Effective mass along ∇y from the ground state's density, in an orthorhombic lattice with space group Pnma

In the infinite continuum, H = −∇² + (∇²√ρ)/√ρ has ground state √ρ, where

ρ = 1 − 0.25 C₁ − 0.5 C₂ + 0.25 C₃
C₁ = cos x cos z
C₂ = sin y sin z
C₃ = sin 2x sin y

The coordinates are the phases of the reciprocal basis vectors, in which ∇² = ∂x² + 1.5∂y² + 2∂z². For small k along ∇y the lowest band is φ|k|². Bound φ = m/m*, which is also a mean-field condensate's superfluid fraction at this density.

Bounds are rounded outwards (lower ones down, upper ones up). Percentages come from the printed numbers.

For periodic u, the state √ρ exp(iκ(y + u)) has energy κ²J, where J = ⟨ρ|∇(y + u)|²⟩ is a mean over the cell. The best u is exact to order κ², so φ = min J/1.5. Subdividing the cell proves 0.21 ≤ ρ ≤ 1.79, so φ ≥ 0.21. By Cauchy–Schwarz, any conserved current also gives a lower bound. A uniform one gives φ ≥ 1/⟨1/ρ⟩ ≥ 0.88, and straight streamlines (Leggett) the mean of each line's harmonic mean, φ ≥ 0.91. At fixed y, ρ averages to 1, so no u(y) improves on φ ≤ 1.

Any u has a residual r = ∇·ρ∇(y + u), and correcting it would lower J by exactly ⟨r (−∇·ρ∇)⁻¹ r⟩. Replacing ρ there by its extremes puts the minimum between J − R/0.21 and J − R/1.79, where R = ⟨r (−∇²)⁻¹ r⟩. These nine waves are needed, with −∇²f = tf:

wave | t | mean square
f₁ = cos y sin z | 3.5 | 1/4
f₂ = sin 2x cos y | 5.5 | 1/4
f₃ = sin x cos y cos z | 4.5 | 1/8
f₄ = sin 2y | 6 | 1/2
f₅ = cos x cos y sin 2z | 10.5 | 1/8
f₆ = sin 2x sin 2y sin z | 12 | 1/8
f₇ = sin 3x cos y cos z | 12.5 | 1/8
f₈ = sin 2y cos 2z | 14 | 1/4
f₉ = cos 4x sin 2y | 22 | 1/4

∇y·∇C₁ = 0, ∇y·∇C₂ = 1.5 f₁ and ∇y·∇C₃ = 1.5 f₂. So u = 0 has r = −0.75 f₁ + 0.375 f₂ and R = 0.75²×(1/4)/3.5 + 0.375²×(1/4)/5.5 ≈ 0.04657, giving 0.852 ≤ φ ≤ 0.983, which gains nothing from below. Next vary u in f₁ and f₂.

−∇·(C₁∇f₁) = (11/4) f₅
−∇·(C₂∇f₁) = (3/4) f₄ − (7/4) f₈
−∇·(C₃∇f₁) = (5/2) f₆
−∇·(C₁∇f₂) = (7/4) f₃ + (15/4) f₇
−∇·(C₂∇f₂) = (7/2) f₆
−∇·(C₃∇f₂) = (3/4) f₄ − (11/4) f₉

With coefficients c₁ and c₂, J = 1.5 + 0.375 c₁ − 0.1875 c₂ + 0.875 c₁² + 1.375 c₂². Near its minimum, u = −0.21 f₁ + 0.07 f₂ has J ≈ 1.45345 and
r = −0.015 f₁ − 0.01 f₂ + 0.030625 f₃ − 0.091875 f₄ − 0.144375 f₅ + 0.25375 f₆ + 0.065625 f₇ + 0.18375 f₈ + 0.048125 f₉.
Then R ≈ 0.00234 (its largest parts being 30% from f₄, 29% from f₆ and 26% from f₈), so 0.9615 ≤ φ ≤ 0.9681. The best u has the symmetry of ∇y·∇ρ, and all such waves up to a cutoff give:

symmetrized waves in u | J/1.5 ≤ | φ ≥ | φ ≤ | width/(1 − φ) | time
3 with t ≤ 5.5 | 0.9690 | 0.9614 | 0.9681 | 20% | 1 ms
7 with t ≤ 10 | 0.9685 | 0.9630 | 0.9679 | 15% | 0.9 ms
16 with t ≤ 17 | 0.96722 | 0.96666 | 0.96716 | 1.5% | 0.9 ms
37 with t ≤ 28 | 0.96710 | 0.96695 | 0.96708 | 0.39% | 1 ms
84 with t ≤ 46.5 | 0.967056 | 0.967041 | 0.967054 | 0.039% | 2 ms
189 with t ≤ 78 | 0.96705092 | 0.96705014 | 0.96705083 | 0.0021% | 5 ms

So 1.03407180 ≤ m*/m ≤ 1.03407255. Second order in ρ − 1 gives 1 − 0.04657/1.5, which is provably too high, by about 5.8% of 1 − φ. Along ∇x, φ lies in [0.9820, 0.9821], so that direction is lighter. Along ∇z, φ lies in [0.9512, 0.9513], so that direction is heavier.

Changing the modulation gives:

ρ | second order | certified φ
1 − 0.125 C₁ − 0.25 C₂ + 0.125 C₃ | 0.9922 | [0.9921, 0.9922]
1 − 0.5 C₂ + 0.25 C₃ | 0.9690 | [0.9673, 0.9674]
1 − 0.25 C₁ + 0.25 C₃ | 0.9957 | [0.9956, 0.9957]
1 − 0.25 C₁ − 0.5 C₂ | 0.9732 | [0.9721, 0.9722]